Two coupled potential curves

(a) A particle on the line with two internal states has H = −d²/dx² + [[V₁, C], [C, V₂]] (ħ²/2m = 1), with V₁ = 4x², V₂ = x² − 4x and C = x/2. Enclose its lowest energy E₀.
(b) As in (a), with V₂ = x² − 4x + 2.

Bounds are rounded outwards (lower ones down, upper ones up). Gaps and percentages come from the rounded numbers as printed.

(a) Each channel obeys −d²/dx² ≥ W′ − W² with a W of its own. So with Uᵢ = Vᵢ + Wᵢ′ − Wᵢ², H ≥ E if U₁ > E and (U₁ − E)(U₂ − E) ≥ C² everywhere.

Take W₁ = W₂ = 7x/8 − 7/4, and E = −16/5. Then
  U₁ − E = 207x²/64 + 49x/16 + 81/80 = (207/64)(x + 98/207)² + 2381/8280
  U₂ − E = 15x²/64 − 15x/16 + 81/80
  (U₁ − E)(U₂ − E) − C² = 3105x⁴/4096 − 1185x³/512 + 1001x²/2560 + 1377x/640 + 6561/6400 = (x − 2)²[(3105/4096)(x + 98/207)² + 2537/88320] + (1/32)(x + 6/5)² + 297/1600
so E₀ ≥ −16/5 = −3.2.

Take W₁ = 0 and W₂ = x − 2, and E = −77/25. Then
  U₁ − E = 4x² + 77/25
  U₂ − E = 2/25
  (U₁ − E)(U₂ − E) − C² = 7x²/100 + 154/625
so E₀ ≥ −77/25 = −3.08.

Upper bound. Put exp(−a(x − bᵢ)²/2) in channel i, with overlap exp(−a(b₁ − b₂)²/4). For a = 1, b₁ = 5/3 and b₂ = 2, the channels' energies are 1/2 + 2 + 100/9 = 245/18 and 1/2 + 1/2 − 4 = −3, and their coupling is 11e^(−1/36)/12. So E₀ ≤ 191/36 − √((299/36)² + 121e^(−1/18)/144) < −3.0477.

So −3.0800 ≤ E₀ ≤ −3.0477, a gap of 3.2% of the height above the lower adiabatic curve's minimum (1.00). Numerically (uncertified) E₀ ≈ −3.04793. On the same scale the lower bounds −3.2000 and −3.0800 miss it by 15% and 3.2%, and the upper by 0.023%.

(b) Take W₁ = W₂ = 2x/3 − 4/3, and E = −3/2. Then
  U₁ − E = 32x²/9 + 16x/9 + 7/18 = (32/9)(x + 1/4)² + 1/6
  U₂ − E = 5x²/9 − 20x/9 + 43/18
  (U₁ − E)(U₂ − E) − C² = 160x⁴/81 − 560x³/81 + 487x²/108 + 274x/81 + 301/324 = (160/81)(x² − 7x/4 − 1/2)² + (47/108)(x − 4/47)² + 731/1692
so E₀ ≥ −3/2 = −1.5.

Take W₁ = 0 and W₂ = x − 2, and E = −27/25. Then
  U₁ − E = 4x² + 27/25
  U₂ − E = 2/25
  (U₁ − E)(U₂ − E) − C² = 7x²/100 + 54/625
so E₀ ≥ −27/25 = −1.08.

For a = 1, b₁ = 3/2 and b₂ = 2, the channels' energies are 1/2 + 2 + 9 = 23/2 and 1/2 + 1/2 − 2 = −1, and their coupling is 7e^(−1/16)/8. So E₀ ≤ 21/4 − √((25/4)² + 49e^(−1/8)/64) < −1.0538.

So −1.0800 ≤ E₀ ≤ −1.0538, a gap of 2.6% of the height above the lower adiabatic curve's minimum (1.00). Numerically (uncertified) E₀ ≈ −1.05436. On the same scale the lower bounds −1.5000 and −1.0800 miss it by 45% and 2.6%, and the upper by 0.056%.